Rydberg blockade on a line of 20, at detuning Δ = 0

20 atoms are numbered along a line, and neighbours are blockaded. No such pair may be doubly excited. In units of half the Rabi frequency, H = −Σ σˣᵢ − Δk on the allowed configurations, where k counts excited atoms and Δ = 0. Bound the lowest energy E₀.

Bounds, including those on Hψ/ψ, ⟨k⟩ and the cliques' levels, are rounded outwards (lower ones down, upper ones up). Widths come from the printed bounds.

Keeping the blockade only inside the cliques {1,2}, {3,4}, {5,6}, {7,8}, {9,10}, {11,12}, {13,14}, {15,16}, {17,18}, {19,20} enlarges the space, which can only lower the energy. Each clique is then a superatom whose drive grows as √size, with lowest level −√2 > −1.415, so E₀ ≥ −10×1.415 = −14.15.

Off-diagonal elements are ≤ 0, so E₀ ≥ min Hψ/ψ for any ψ > 0 (Barta). The N(k) configurations with k excitations leave at most F(k) atoms free to be excited. Take ψ = 0.71ᵏ. Then Hψ/ψ (last column) is lowest for an excited set that leaves the most free:
k | N | such a set | its free atoms | F | −k/0.71 − 0.71F ≥
0 | 1 | {} | {1…20} | 20 | −14.2
1 | 20 | {1} | {3…20} | 18 | −14.19
2 | 171 | {1,3} | {5…20} | 16 | −14.18
3 | 816 | {1,3,5} | {7…20} | 14 | −14.17
4 | 2380 | {1,3,5,7} | {9…20} | 12 | −14.16
5 | 4368 | {1,3,5,7,9} | {11…20} | 10 | −14.15
6 | 5005 | {1,3,5,7,9,11} | {13…20} | 8 | −14.14
7 | 3432 | {1,3,5,7,9,11,13} | {15…20} | 6 | −14.12
8 | 1287 | {1,3,5,7,9,11,13,15} | {17,18,19,20} | 4 | −14.11
9 | 220 | {1,3,5,7,9,11,13,15,17} | {19,20} | 2 | −14.1
10 | 11 | {1,3,5,7,9,11,13,15,17,19} | {} | 0 | −14.09
So this ψ gives E₀ ≥ −14.20. From above, ψ = 0.65ᵏ weights the rows by N×0.4225ᵏ ≈ 1, 8.45, 30.5, 61.5, 75.8, 58.8, 28.5, 8.25, 1.31, 0.0944, 0.00199. The unrounded weights give ⟨k⟩ ≥ 3.979, so E₀ ≤ −(2/0.65)⟨k⟩ ≤ −12.24.

Now let ψ be any function of k. Barta gives E₀ ≥ −14.15 if every ratio r(k) = ψ(k+1)/ψ(k) has F(k)r(k) ≤ 14.15 − k/r(k−1). Rounding each down:
  r(0) = 14.15/20 → 0.707
  r(1) = (14.15 − 1/0.707)/18 → 0.707
  r(2) = (14.15 − 2/0.707)/16 → 0.707
  r(3) = (14.15 − 3/0.707)/14 → 0.707
  r(4) = (14.15 − 4/0.707)/12 → 0.707
  r(5) = (14.15 − 5/0.707)/10 → 0.707
  r(6) = (14.15 − 6/0.707)/8 → 0.707
  r(7) = (14.15 − 7/0.707)/6 → 0.708
  r(8) = (14.15 − 8/0.708)/4 → 0.712
  r(9) = (14.15 − 9/0.712)/2 → 0.754
and finally 14.15 − 10/0.754 ≈ 0.89 ≥ 0. This is a tridiagonal eigenproblem with squared off-diagonals (k+1)F(k) = 20, 36, 48, 56, 60, 60, 56, 48, 36, 20. Rayleigh's upper bound replaces F(k) by its mean (k+1)N(k+1)/N(k), giving 20, 2²×171/20 ≈ 34.2, 3²×816/171 ≈ 42.9, 4²×2380/816 ≈ 46.7, 5²×4368/2380 ≈ 45.9, 6²×5005/4368 ≈ 41.3, 7²×3432/5005 ≈ 33.6, 8²×1287/3432 ≈ 24.0, 9²×220/1287 ≈ 13.8, 10²×11/220 ≈ 5.00.

Barta's and Rayleigh's bounds, each optimized separately, with parameters counted after symmetry and widths relative to the 12.3577 that driving provably gains:
  ψ(k), from the two tridiagonal eigenvalues (10 parameters): [−14.1422, −12.2488], 15%
  a factor per excited atom (10 parameters): [−14.1422, −12.3047], 15%
  × a function of k (19 parameters, 0.2 s): [−13.8323, −12.3089], 12%
  × a factor per free atom (28 parameters, 0.5 s): [−12.4955, −12.3540], 1.1%
  eigenvector (all 17,711 configurations): [−12.3578, −12.3577]

Eigenvectors also give E₀ ≥ −11.3747 at Δ = −0.25 and −13.4516 at 0.25. By concavity in Δ, the ground state's ⟨k⟩ lies between 4(12.3577 − 11.3747) = 3.932 and 4(13.4516 − 12.3577) = 4.3756.